Torsional levels of thiophenol

Let φ be the C–C–S–H dihedral angle of thiophenol (SMILES Sc1ccccc1). In cm⁻¹, on 2π-periodic functions,

H = −F d²/dφ² + V, F = 9.7, V = 125 − 138 cos 2φ + 8 cos 4φ + 5 cos 6φ.

V was fitted to MP2/def2-TZVP energies along a relaxed scan (rms error 0.7 cm⁻¹), and F to the inverse reduced moment of inertia; the rounded numbers define H. Let E₀ < E₁ < … be the levels whose states are even in φ and have period π. Bound the ground level E₀ and the spacings above it, and find what they prove about the shape of thiophenol. All claims are about this model, not about experiment.

Bounds, including derived ones, the tabulated min U and any figure marked "at least", are rounded outwards (lower ones down, upper ones up). Percentages come from the printed numbers.

Between 0° and 90°, V peaks at 90° (266.0). The well at 0° has V = 0.00 and V″ = 244.00, so its harmonic quantum is √(2·9.7·244.00) = 68.80 and its harmonic ground level 34.40.

For any S(φ), Barta's inequality with exp S gives E₀ ≥ min U, where U = V − 9.7(S″ + S′²). A cosine series S makes U a polynomial in cos 2φ, whose minimum is checked by Sturm's theorem.

S = cos 2φ gives U ≈ 105.60 − 99.20 cos 2φ + 27.40 cos 4φ + 5.00 cos 6φ, with the minimum 31.80 at 21°.

S = 1.547 cos 2φ − 0.1325 cos 4φ gives a U with the minima 39.460 at 0° and 39.466 at 30°.

S = 1.6595 cos 2φ − 0.1756 cos 4φ + 0.0081 cos 6φ gives a U with the minima 39.876 at 12° and 39.891 at 40°.

cosines in S | best min U found | distance to the upper bound 40.233813, relative to the zero-point energy 40.2 | time
1 | 31.8 | 21% | 60 ms
2 | 39.45 | 1.9% | 100 ms
3 | 39.87 | 0.91% | 100 ms
4 | 40.09 | 0.36% | 200 ms
6 | 40.196 | 0.094% | 300 ms
8 | 40.220 | 0.034% | 500 ms
12 | 40.2318 | 0.0050% | 1.1 s

Excited levels need another argument. Keep cos mφ for even m ≤ M. Within the omitted waves H ≥ 9.7m², and only the first 3 of them couple back, so a finite matrix bounds every level from below. That floor passes E₁ only from m ≈ √(202.1/9.7) = 4.6. The upper ends are Ritz values, and the results after this table use M = 14.

M | E₀ | E₁ | time
6 | [40.2333, 40.2366] | [202.02, 202.16] | 5 ms
8 | [40.23376, 40.23417] | [202.0552, 202.0575] | 4 ms
10 | [40.233812, 40.233816] | [202.05544, 202.05570] | 5 ms
12 | [40.233812, 40.233813] | [202.055467, 202.055470] | 6 ms
14 | [40.233812, 40.233813] | [202.055467, 202.055468] | 5 ms

In this table Barta's bound with 4 cosines is passed at M = 6. The lowest harmonic level, 34.40, is too low by at least 5.8.

With E₁ in [202.055467, 202.055468], the spacing E₁ − E₀ is 161.82 to 161.83. The same truncation works in the other sectors, where the bounds are subtracted before rounding. Among sin mφ with even m, the lowest level is 84.312 to 84.313 above E₀. Among cos mφ with odd m, the lowest level is 0.028865 to 0.028866 above E₀. Among sin mφ with odd m, the lowest level is 83.653 to 83.654 above E₀. E₀ is about 225.8 below the lowest peak, at 90°.

Gaps and ratios use the printed bounds unless stated. Intermediate decimals and uncertified values are each rounded from full precision.